Spectral gap of a quantum graph with 14 vertices and 19 wires

The wires are DL, FH, HN of length 1; AB, BD, DF, EK, GI, GJ, HJ, IK of length 2; CE, CK of length 3; AC, AE, BI, CJ, EG, FM of length 4. The Hamiltonian is −d²/dx², with ψ continuous and outgoing slopes that add up to zero at each vertex, so λ₁ = 0. Bound the gap λ₂. Does an extra wire raise it or lower it?

Bounds are rounded outwards (lower ones down, upper ones up). Percentages and ratios come from the printed bounds.

Cutting DL, FM or HN disconnects the graph, so rearrangement compares it only with an interval of the same length 49 (Nicaise): λ₂ ≥ π²/2401 ≥ 0.00411.

From above, take ψ linear on each wire, with A = −2, B = 1, C = −3, D = 4, E = −3, F = 6, G = −1, H = 5, I = −2, J = 1, K = −3, L = 4, M = 10, N = 5.

wire | ℓ | ∫ψ′² | ∫ψ | ∫ψ²
AB | 2 | 9/2 | −1 | 2
AC | 4 | 1/4 | −10 | 76/3
AE | 4 | 1/4 | −10 | 76/3
BD | 2 | 9/2 | 5 | 14
BI | 4 | 9/4 | −2 | 4
CE | 3 | 0 | −9 | 27
CJ | 4 | 4 | −4 | 28/3
CK | 3 | 0 | −9 | 27
DF | 2 | 2 | 10 | 152/3
DL | 1 | 0 | 4 | 16
EG | 4 | 1 | −8 | 52/3
EK | 2 | 0 | −6 | 18
FH | 1 | 1 | 11/2 | 91/3
FM | 4 | 4 | 32 | 784/3
GI | 2 | 1/2 | −3 | 14/3
GJ | 2 | 2 | 0 | 2/3
HJ | 2 | 8 | 6 | 62/3
HN | 1 | 0 | 5 | 25
IK | 2 | 1/2 | −5 | 38/3
all | 49 | 139/4 | 1/2 | 1774/3

With its mean removed, λ₂ ≤ (139/4)/(1774/3 − (1/2)²/49) = 20433/347701 ≤ 0.05877.

On all such functions, ∫ψ′² − 0.057∫ψ² has the diagonal (0.81, 1.098, 0.9007, 1.905, 1.086, 1.617, 1.098, 2.424, 1.098, 1.098, 1.200, 0.981, 0.174, 0.981) and the off-diagonals −1.0095 for ℓ = 1, −0.519 for ℓ = 2, −0.3618 for ℓ = 3 and −0.288 for ℓ = 4. Of its pivots 0.810, 0.765, 0.754, 1.53, 0.567, 1.43, 0.951, 1.71, 0.538, −0.146, 16.5, 0.298, 0.073, 0.013, one is negative, so these functions' gap exceeds 0.057. The rest of a general ψ vanishes at the vertices, adds its energy without a cross term, and costs at least π²/16. By Cauchy–Schwarz, 1/λ₂ ≤ 1/0.057 + 16/π², so λ₂ ≥ 0.05217. Dividing the wires into equal elements, the same two arguments give:

length | nodes | lower | upper | width/upper | time
1 | 44 | 0.05455 | 0.05486 | 0.57% | 3 ms
1/2 | 93 | 0.054596 | 0.054673 | 0.14% | 8 ms
1/4 | 191 | 0.054606 | 0.054626 | 0.037% | 30 ms
1/8 | 387 | 0.0546093 | 0.0546142 | 0.0090% | 0.1 s

On a wire of length ℓ, a solution of energy k² is fixed by its end values, which allows an exact count. The number of levels below k² is Σ⌊kℓ/π⌋ plus the number of negative Gaussian pivots of the vertex matrix with diagonal Σ cot kℓ and off-diagonals −1/sin kℓ.

Here every kℓ is below π, so only the pivots count.

k | pivots, A to N | count
0.23368 | 3.46, 3.28, 3.21, 6.57, 2.38, 6.13, 4.05, 7.34, 2.25, −0.852, 56.0, 1.29, 0.301, 0.00045 | 1
0.23369 | 3.46, 3.28, 3.21, 6.57, 2.38, 6.13, 4.05, 7.34, 2.25, −0.854, 55.9, 1.29, 0.301, −8.9×10⁻⁵ | 2

The count alone gives 0.0546063 ≤ λ₂ ≤ 0.0546111, and its lower bound is 13 times the first one. The elements' best lower bound is sharper, so in all 0.0546093 ≤ λ₂ ≤ 0.0546111.

An extra wire adds both a connection and some length. The same count is repeated for four of the 91 pairs of vertices, starting where the trial ψ differs most.

added | ℓ | trial ψ at its vertices | new λ₂ ≥ | new λ₂ ≤ | change of midpoint
CM | 1 | −3, 10 | 0.10516 | 0.10517 | +93%
CM | 3 | −3, 10 | 0.090796 | 0.090797 | +66%
CM | 8 | −3, 10 | 0.057091 | 0.057092 | +4.5%
FG | 1 | 6, −1 | 0.079927 | 0.079928 | +46%
FG | 3 | 6, −1 | 0.067860 | 0.067861 | +24%
FG | 8 | 6, −1 | 0.054207 | 0.054208 | −0.74%
HJ | 1 | 5, 1 | 0.062974 | 0.062975 | +15%
HJ | 3 | 5, 1 | 0.056951 | 0.056952 | +4.3%
HJ | 8 | 5, 1 | 0.048223 | 0.048224 | −12%
FH | 1 | 6, 5 | 0.053385 | 0.053386 | −2.2%
FH | 3 | 6, 5 | 0.048246 | 0.048247 | −12%
FH | 8 | 6, 5 | 0.037859 | 0.037860 | −31%

Among these, the largest rise is 93%, for CM of length 1, and the largest fall is 31%, for FH of length 8.